Density-matrix bounds for HNO and BeN⁺ at infinite separation

A is triplet nitroxyl (HNO). The model geometry, chosen for the triplet, is Cs, with these bond lengths in Å: N–O 1.21; N–H 1.03. Angle: H–N–O 120°. H_A is its Coulomb Hamiltonian in the natural orbitals of a ³A″ CASSCF(6,5)/def2-SVP solution (Cs labels), with 5 inner orbitals (4 a′, 1 a″) kept full. It is counted from the determinant with occupations |22110⟩, at −129.6699 hartree.
1 (a′): in-plane π(N–O); N 2p 45%, O 2p 39%
2 (a′): σ(N–O); O 2p 56%, N 2p 38%
3 (a′): in-plane π*(N–O); O 2p 59%, N 2p 28%
4 (a″): π*(N–O); N 2p 72%, O 2p 27%
5 (a′): σ*(N–O); N 2p 37%, O 2p 31%

B is triplet BeN⁺. The bond length is set to 1.61 Å. H_B is its Coulomb Hamiltonian in the natural orbitals of a ³A₂ CASSCF(2,4)/cc-pVDZ solution (C2v labels), with 4 inner orbitals (4 a₁) kept full. It is counted from the determinant with occupations |1100⟩, at −68.6697 hartree.
6 (b₁), 7 (b₂): N 2pπ
8 (b₁), 9 (b₂): partly outer N pπ

E is the lowest energy, in millihartree (mEh), of H = H_A + H_B with 8 electrons, in any spin and shared in any way between these fixed orbitals. This finite model is defined by its integrals in double precision, and its lower bounds say nothing about the continuum. Does a lower bound for the whole equal the sum of those for the parts?

Energy bounds are rounded outwards (lower ones down, upper ones up). The gaps and percentages that follow come from the printed numbers.

⟨H⟩ is linear in the one- and two-electron density matrices (the moments), so its minimum under conditions that every state obeys is a lower bound, here certified in interval arithmetic. The minimizing moments are called the optimum. With annihilators a, occupations n = a†a and their total N, ⟨Y†Y⟩ ≥ 0 for any linear combination Y of monomials aa (D), a†a† (Q) or a†a (G). For aaa (T1) or a†aa (T2), the three-electron terms cancel in ⟨Y†Y + YY†⟩ ≥ 0. T2′ is ⟨Y†Y + CC†⟩ ≥ 0, where C is of type a†aa and Y adds single annihilators to it.

With 6 electrons, A's lowest triplet has the leading weights |22110⟩ 0.982, |11211⟩ 0.011, |20112⟩ 0.0059, |12111⟩ 0.00053. With 2 electrons, B's lowest triplet has the leading weights |1100⟩ 0.995, |0011⟩ 0.0049. H conserves N_A, the number of electrons on A, so each part can be bounded alone at each charge, by DQG from below and full CI from above.
N_A | charges | spins of the trial states | E_A in | E_B in | sum in
4 | HNO²⁺ + BeN⁻ | 0, 0 | [1267.6, 1271.7] | [−32.5, −31.7] | [1235.1, 1240.0]
5 | HNO⁺ + BeN | 1/2, 1/2 | [357.6, 371.7] | [−208.5, −202.7] | [149.1, 169.0]
6 | HNO + BeN⁺ | 1, 1 | [−42.723, −38.997] | [−6.568, −6.567] | [−49.291, −45.564]
7 | HNO⁻ + BeN²⁺ | 1/2, 1/2 | [86.6, 87.7] | [722.8, 722.9] | [809.4, 810.6]
8 | HNO²⁻ + BeN³⁺ | 0, 0 | [749.8, 749.9] | [2040.6, 2040.7] | [2790.4, 2790.6]
By the same method, the other splits lie above 3960. So −49.291 ≤ E ≤ −45.564, and this model's lowest split is HNO + BeN⁺. T1 and T2′ on each part raise the lower bound to −45.721. The trial energy of HNO⁺ + BeN is 214.564 mEh higher. This transfer energy is not the real species', since the orbitals were optimized for HNO + BeN⁺, and favour those charges. The correlation energy, −E, is thus 45.564 mEh.

Now bound all 9 orbitals together, with spin-averaged moments and only ⟨X(N − 8)⟩ = 0 for X = 1 or a†a. The integer cuts are ⟨(N_A − j)(N_A − j − 1)⟩ ≥ 0 for whole j, which hold since no integer lies between j and j + 1. Gaps are to the numerically exact trial energy, −45.564. The last four columns are rounded, uncertified moments of each optimum.
conditions | E ≥ | gap over correlation energy | seconds | ⟨N_A⟩ | its variance | ⟨H_A⟩ | ⟨H_B⟩
DQ | −2697 | 5819% | 0.1 | 4.169 | −10.842 | −1128.8 | −1567.6
DQ, and variance ≥ 0 | −673 | 1377% | 0.2 | 5.574 | 0.000 | −294.1 | −378.0
DQG | −88.8 | 95% | 0.3 | 5.729 | 0.004 | 14.0 | −102.8
DQG+T1 | −80.0 | 76% | 0.6 | 5.739 | 0.004 | 18.7 | −98.6
DQG, plus T1 and T2′ on each part | −73.5 | 61% | 0.7 | 5.750 | 0.000 | 18.5 | −92.0
DQG+T1+T2′ | −73.2 | 61% | 3.8 | 5.749 | 0.000 | 18.8 | −92.0
DQG and integer cuts | −53.43 | 17% | 0.4 | 5.975 | 0.024 | −36.7 | −16.8
DQG+T1+T2′ and integer cuts | −45.723 | 0.35% | 4.3 | 6.000 | 0.000 | −39.2 | −6.6

DQ allows a negative variance, which G forbids with Y = N_A − 4.169. Variance ≥ 0 alone brings 78% of G's gain. DQG on the whole is 39.509 mEh (87% of the correlation energy) below DQG on the parts. Its occupations are 1.96, 1.97, 0.89, 0.88, 0.03, 1.12, 1.12, 0.02, 0.02, against 1.99, 1.98, 1.01, 1.00, 0.02, 1.00, 1.00, 0.00, 0.00 in Ψ, the product of the two trial states, each averaged over its spin. The optimum has a fractional charge with less variance than any state could have: ⟨(N_A − 5)(N_A − 6)⟩ = 0.004 − 0.729×0.271 = −0.194. The integer cuts close 82% of the DQG gap, where T1 and T2′ close 36%. The line through A's lower bounds at 5 and 6 electrons passes under those at every other charge, shown or not, so H_A ≥ 357.6 − 400.323(N_A − 5). At ⟨N_A⟩ − 5 = 0.7285 that asks for 65.9, and the optimum's 14.0 breaks it. The line through B's lower bounds at 2 and 3 electrons passes under those at every other charge, shown or not, so H_B ≥ −6.568 − 201.932(N_B − 2). At ⟨N_B⟩ − 2 = 0.2715 that asks for −61.4, and the optimum's −102.8 breaks it.

The DQG optimum violates T1 within one part, for example on orbitals 1 [A: in-plane π(N–O)] and 4 [A: π*(N–O)]. For Y = a₄↓a₄↑a₁↑ (braces are anticommutators), {Y†, Y} = n₁↑n₄↑n₄↓ + (1−n₁↑)(1−n₄↑)(1−n₄↓) = 1 − n₁↑ − n₄↑ − n₄↓ + n₁↑n₄↑ + n₁↑n₄↓ + n₄↑n₄↓ has the rounded mean 0.000 in Ψ, but −0.014 in that optimum. Adding this inequality gives E ≥ −88.1, closing 1.6% of the gap.

With the integer cuts, the DQG optimum violates T1 within one part, for example on orbitals 2 [A: σ(N–O)], 4 [A: π*(N–O)] and 5 [A: σ*(N–O)]. For Y = a₅↑a₄↓a₂↑, {Y†, Y} = n₂↑n₄↓n₅↑ + (1−n₂↑)(1−n₄↓)(1−n₅↑) = 1 − n₂↑ − n₄↓ − n₅↑ + n₂↑n₄↓ + n₂↑n₅↑ + n₄↓n₅↑ has the rounded mean 0.000 in Ψ, but −0.003 in that optimum. Adding this inequality gives E ≥ −53.22, closing 2.7% of the gap.

With the integer cuts, the DQG optimum violates T2 within one part, for example on orbitals 2 [A: σ(N–O)], 4 [A: π*(N–O)] and 5 [A: σ*(N–O)]. For Y = a†₄↑a₅↑a₂↑, {Y†, Y} = n₂↑(1−n₄↑)n₅↑ + (1−n₂↑)n₄↑(1−n₅↑) = n₄↑ − n₂↑n₄↑ + n₂↑n₅↑ − n₄↑n₅↑ has the rounded mean 0.000 in Ψ, but −0.003 in that optimum. Adding this inequality gives E ≥ −53.23, closing 2.5% of the gap. Some tries that closed less are left out.